Frustrating spins 1/2 on a doubly bridged pair of tetrahedra

All 8 sites have spin s = 1/2. H = Σ J Sᵢ·Sⱼ over 14 bonds:
J = 2 on 3–6, 4–5
J = 1 on 1–4, 2–4, 3–4, 5–6, 6–7, 6–8
J = x on 1–2, 1–3, 2–3, 5–7, 5–8, 7–8
As x rises from 0, bound the first point x* at which the ground state's total spin changes.

Bounds are rounded outwards (lower ones down, upper ones up), and the intercepts and slopes of the states' lines are rounded up. Percentages come from the printed bounds.

Write H = A + xB. For x ≤ 0, Lieb–Mattis applies to the sublattices {1,2,3,5,7,8} and {4,6}, of spins 6×1/2 = 3 and 2×1/2 = 1, so S = 2. Let E be the lowest energy with S = 2, and F that of the other 4 sectors. Certified diagonalization (<0.1 s) gives, at x = 0:
S | multiplets | energy ≥ | slope ⟨B⟩ ≤
0 | 14 | −3.532 | −0.137
1 | 28 | −3.670 | 0.472
2 | 20 | −3.869 | 1.235
3 | 7 | −1.187 | 1.316
4 | 1 | 2.499 | 1.501

Split B into solvable pieces, with S(…) summing spins:
  0.5 S(1,2,3)² ≥ 0.5×(1/2)×(3/2) = 0.375; likewise S(5,7,8)²
Subtract the squares' s(s+1) terms, 3×0.75 = 2.25. So B ≥ 2×0.375 − 2.25 = −1.5. By Weyl, F ≥ −3.67 − 1.5x while E's state at x = 0 gives E ≤ −3.868 + 1.235x, so x* ≥ 0.198/2.735 ≥ 0.0723.

E and F are concave, so they lie above their chords and below their states' lines ⟨A⟩ + x⟨B⟩. The spin holds while one of E's lines is under F's chords, and has changed once one of F's lines is under E's chords. A coarse scan first finds the spin changed at x = 0.5, so start there.
x = 0.5: E ≥ −3.304 with line −3.794 + 0.982x, and F ≥ −3.983 (S = 0) with line −3.232 − 1.499x.
  −3.868 + 1.235x minus F's chord is −0.198 at 0 and 0.7325 at 0.5, so x* ≥ 0.5×0.198/0.9305 ≥ 0.10.
  −3.232 − 1.499x minus E's chord is 0.637 at 0 and −0.6775 at 0.5, so x* ≤ 0.5×0.637/1.3145 ≤ 0.25.
x = 0.2: E ≥ −3.628 with line −3.86 + 1.163x, and F ≥ −3.597 (S = 1) with line −3.648 + 0.259x.
  [0, 0.2] is safe: at worst, at 0.2, −3.627 < −3.597.
  −3.86 + 1.163x minus F's chord is −0.0304 at 0.2 and 0.7045 at 0.5, so x* ≥ 0.2 + 0.3×0.0304/0.7349 ≥ 0.212.
  −3.232 − 1.499x minus E's chord is 0.0962 at 0.2 and −0.6775 at 0.5, so x* ≤ 0.2 + 0.3×0.0962/0.7737 ≤ 0.238.
x = 0.25: E ≥ −3.5703 with line −3.8553 + 1.1402x, and F ≥ −3.6071 (S = 0) with line −3.232 − 1.4999x.
  −3.8553 + 1.1402x minus F's chord is −0.03026 at 0.2 and 0.03685 at 0.25, so x* ≥ 0.2 + 0.05×0.03026/0.06711 ≥ 0.222.
  −3.648 + 0.259x minus E's chord is 0.0318 at 0.2 and −0.01295 at 0.25, so x* ≤ 0.2 + 0.05×0.0318/0.04475 ≤ 0.236.
x = 0.23: E ≥ −3.5932 with line −3.8575 + 1.1496x, and F ≥ −3.5897 (S = 1) with line −3.6417 + 0.2268x.
  [0.2, 0.23] is safe: at worst, at 0.23, −3.593 < −3.590.
  −3.8575 + 1.1496x minus F's chord is −0.003392 at 0.23 and 0.037 at 0.25, so x* ≥ 0.23 + 0.02×0.003392/0.040392 ≥ 0.2316.
  −3.6417 + 0.2268x minus E's chord is 0.003664 at 0.23 and −0.0147 at 0.25, so x* ≤ 0.23 + 0.02×0.003664/0.018364 ≤ 0.2340.
x = 0.235: E ≥ −3.5875 with line −3.857 + 1.1473x, and F ≥ −3.5894 (S = 0) with line −3.5075 − 0.348x.
  −3.857 + 1.1473x minus F's chord is −0.003421 at 0.23 and 0.0020155 at 0.235, so x* ≥ 0.23 + 0.005×0.003421/0.0054365 ≥ 0.2331.
  −3.5075 − 0.348x minus E's chord is 0.00566 at 0.23 and −0.00178 at 0.235, so x* ≤ 0.23 + 0.005×0.00566/0.00744 ≤ 0.2339.

So 0.2331 ≤ x* ≤ 0.2339. The width is 0.34% of the lower end, and Weyl's bound reached 31% of that end. To first order in x, S = 0 would cross at (−3.532 + 3.869)/(1.235 + 0.137) ≈ 0.246. Classical spins start to cant near 0.333. Further diagonalization finds a ground state with S = 0 at x = 0.235, 0.5, 1, 1.5, 2, 3, 5 and 10.